Quantum free energy of a sextic oscillator at T = 1/3

With ħ and Boltzmann's constant 1, H = p²/2 + V on the whole line, and V = (1/2)x⁶. Bound F = −T ln Z, where Z = tr e^(−H/T).

Bounds are rounded outwards (lower ones down, upper ones up), and the gaps between them come from the printed numbers, unless stated otherwise.

Take a Gaussian state centred at 0 with variances 3/11 in x and 11/12 in p. By Wick, ⟨x⁶⟩ ≈ 0.30428, so ⟨H⟩ ≈ 0.45833 + 0.15214 ≈ 0.6105. The variances' product is (n + ½)² = 1/4, and that Bose occupation n gives the entropy S = (n + 1)ln(n + 1) − n ln n = 0. Any state has ⟨H⟩ − TS ≥ F (Gibbs–Bogoliubov), so F ≤ 0.6105.

Oscillator states |n⟩ of frequency 9/5 have ⟨H⟩ ≈ 0.21433n³ + 0.32150n² + 1.3287n + 0.61075, whose lowest values are 0.611, 2.475, 6.269, 13.277, 24.787. By Peierls's inequality their Boltzmann factors sum to at most Z, so all those with n ≤ 39 together give F ≤ 0.6096.

From below, V = (27/50)x² − 27/125 + P with P = ((1/2)x² + 3/5)(x² − 3/5)² ≥ 0. Dropping P lowers every level, and leaves a harmonic well with floor −27/125 and ω² = 27/25. The floor plus T ln(2 sinh(ω/2T)), about −0.2160 + 0.5045, gives F ≥ 0.2885.

Golden–Thompson, tr e^(A+B) ≤ tr e^A e^B, puts F above its classical value: Z ≤ √(T/2π) ∫e^(−V/T). The first factor is 0.2303294, and interval arithmetic puts the integral at most 1.734196, so F ≥ 0.3059. Keeping ω²x²/2 with the kinetic energy, for ω = 4/3, Mehler's kernel gives Z ≤ √(ω/(2π sinh(ω/T))) ∫exp((κx² − V)/T) with κ = ω²/2 − Tω tanh(ω/2T) ≈ 0.4604. The first factor is 0.08818, and with κ unrounded the integral is at most 2.774, so F ≥ 0.4693.

Jensen's inequality for paths about their centroid (Feynman–Hibbs) smears V with variance 1/(12T) = 1/4 into (1/2)x⁶ + (15/8)x⁴ + (45/32)x² + 15/128. The same formula then bounds Z from below, with an integral of at least 0.5286, so F ≤ 0.7020. Binding paths to their centroid with frequency ω = 11/6 (Feynman–Kleinert) cuts the variance to v = (T/ω²)(u coth u − 1) ≈ 0.175792, where u = ω/2T, and adds T ln(sinh u/u) − ω²v/2 ≈ 0.051624. The potential is then about 0.5x⁶ + 1.318x⁴ + 0.6953x² + 0.09237. Unrounded, it gives an integral of at least 0.71449, so F ≤ 0.6015.

Another split, picked for its gap in a larger basis, is V = (27/8)x² − 27/8 + P with P = ((1/2)x² + 3/2)(x² − 3/2)². Now keep P, and let Π project on the harmonic well's lowest states. The levels of ΠHΠ bound F from above. Replacing P by the smaller PΠ(ΠPΠ)⁻¹ΠP (Bazley–Fox) bounds it from below, and changes only finitely many harmonic levels, so the rest sum exactly. Gaps are relative to the estimated mean energy above V's minimum, Δ ≈ 0.586.
states | F ≥ | F ≤ | gap/Δ | time
2 | 0.519 | 0.701 | 31% | <0.01 s
4 | 0.559 | 0.582 | 3.9% | <0.01 s
6 | 0.5690 | 0.5740 | 0.85% | <0.01 s
8 | 0.5691 | 0.5709 | 0.31% | <0.01 s
12 | 0.56962 | 0.56975 | 0.022% | <0.01 s
16 | 0.5696383 | 0.5696449 | 0.0011% | <0.01 s
24 | 0.5696414 | 0.5696416 | 3.4×10⁻⁵% | <0.01 s
With 12 states the first levels lie in [0.5723, 0.5726], [2.1692, 2.1695], [4.535, 4.541], [7.466, 7.476], [10.81, 10.91]. With the first split, 12 states would leave an unrounded gap of 1.5% of Δ.

These are the bounds on F over a range of temperatures, with each simple method's parameters chosen anew.
T | harmonic: F ≥ | classical: F ≥ | Mehler: F ≥ | 24 states | Gaussian: F ≤ | Peierls: F ≤ | Hibbs: F ≤ | Kleinert: F ≤
4/3 | −0.405 | −0.009 | 0.085 | [0.163, 0.164] | 0.291 | 0.254 | 0.179 | 0.173
2/3 | 0.151 | 0.303 | 0.428 | [0.512, 0.513] | 0.572 | 0.567 | 0.553 | 0.534
1/3 | 0.288 | 0.305 | 0.469 | [0.569, 0.570] | 0.611 | 0.610 | 0.702 | 0.602
1/6 | 0.309 | 0.229 | 0.439 | [0.572, 0.573] | 0.611 | 0.611 | 1.441 | 0.610
1/12 | 0.309 | 0.153 | 0.404 | [0.572, 0.573] | 0.611 | 0.611 | 7.866 | 0.611